Building the Kantorovich potential of three electrons on 8 sites of a square lattice

A finite lattice model has three electrons, at most one per site. The sites are A (0,0), B (1,0), C (2,0), D (0,1), E (1,1), F (2,1), G (0,2), H (1,2):

  A B C
  D E F
  G H

The gate-screened pair energy 100(1/r − 1/√(r² + 4)) is rounded to w = 55, 30, 15, 11, 6 at squared distances r² = 1, 2, 4, 5, 8. The mean occupations are ρ = A 0.3, B 0.4, C 0.3, D 0.4, E 0.5, F 0.4, G 0.4, H 0.3. A plan is a mixture of configurations (lists of occupied sites) with these means, and V is the least mean repulsion of any plan. No quantum state with these occupations has less.

The pair energies are
   B  C  D  E  F  G  H
A 55 15 55 30 11 15 11
B    55 30 55 30 11 15
C       11 30 55  6 11
D          55 15 55 30
E             55 30 55
F                11 30
G                   55

Given any potential u on the sites, call a configuration's repulsion minus its sum of u its net energy. If c is the lowest of the 56 net energies, averaging gives V ≥ c + Σ u_i ρ_i. Start from the Hartree potential Σ_{j≠i} w_ij ρ_j, rounded: u = A 77, B 93, C 74, D 96, E 113, F 79, G 69, H 86. The lowest is CDH, with c = 52 − 74 − 96 − 86 = −204, so V ≥ −204 + 262.4 = 58.4.

If every lowest configuration has at most k electrons in a set S, but ρ(S) > k, raising u on S by δ gains δ(ρ(S) − k), until a fuller configuration ties. Each step scans many sets for an S with a large gain. It lists the configurations that are lowest, then one that ties with them soonest and its present net energy. A site written twice counts double, and is raised by 2δ.
1. S = EF has ρ = 0.9 but gets none from CDH. BDF has 1 there, at 75 − 93 − 96 − 79 = −193, so δ = 11. Now u = (77, 93, 74, 96, 124, 90, 69, 86), c = −204, V ≥ 68.3.
2. S = ABEGH has ρ = 1.9 but gets 1 from BDF, CDH. AFH has 2 there, at 52 − 77 − 90 − 86 = −201, so δ = 3. Now u = (80, 96, 74, 96, 127, 90, 72, 89), c = −207, V ≥ 71.
3. S = ABDEGH has ρ = 2.3 but gets 2 from AFH, BDF, CDH, CEG. BDH has 3 there, at 75 − 96 − 96 − 89 = −206, so δ = 1. Now u = (81, 97, 74, 97, 128, 90, 73, 90), c = −209, V ≥ 71.3.
4. S = ABE has ρ = 1.2 but gets at most 1 from AFH, BDF, BDH, CDH, CEG. ACE has 2 there, at 75 − 81 − 74 − 128 = −208, so δ = 1. Now u = (82, 98, 74, 97, 129, 90, 73, 90), c = −210, V ≥ 71.5.
5. S = ABG has ρ = 1.1 but gets 1 from ACE, AFH, BDF, BDH, CEG. AEG has 2 there, at 75 − 82 − 129 − 73 = −209, so δ = 1. Now u = (83, 99, 74, 97, 129, 90, 74, 90), c = −211, V ≥ 71.6.
6. S = BEEFH has ρ = 2.1 but gets 2 from ACE, AEG, AFH, BDF, BDH, BFG, CEG. AEF has 3 there, at 96 − 83 − 129 − 90 = −206, so δ = 5. Now u = (83, 104, 74, 97, 139, 95, 74, 95), c = −221, V ≥ 72.1.

The lowest configurations can now be mixed into ρ, and such a plan attains the bound:
probability | configuration | repulsion | sum of u
0.3 | CEG | 30 + 6 + 30 = 66 | 287
0.2 | BDF | 30 + 30 + 15 = 75 | 296
0.2 | BDH | 30 + 15 + 30 = 75 | 296
0.1 | AEF | 30 + 11 + 55 = 96 | 317
0.1 | AEG | 30 + 15 + 30 = 75 | 296
0.1 | AFH | 11 + 11 + 30 = 52 | 273
Hence V = 0.3·66 + 0.2·75 + 0.2·75 + 0.1·96 + 0.1·75 + 0.1·52 = 72.1, which is 58.96 below the mean field, Σ_{i<j} w_ij ρ_i ρ_j = 131.06. Relative to that 58.96, the gap was 23% initially, 6.4% after step 1, 1.4% after step 3 and 0.85% after step 5.

Other starting points would have given:
trial potential | u, rounded | lowest | V ≥ | gap
zero | 0, 0, 0, 0, 0, 0, 0, 0 | ACG | 36 | 61%
the Fermi–Amaldi potential, 2/3 of Σ_{j≠i} w_ij ρ_j | 51, 62, 49, 64, 75, 52, 46, 57 | ACH | 54.2 | 30%
the potential of ρ less the one unit of charge nearest the site (its own first) | 39, 60, 35, 63, 85, 46, 36, 48 | BDH | 65.1 | 12%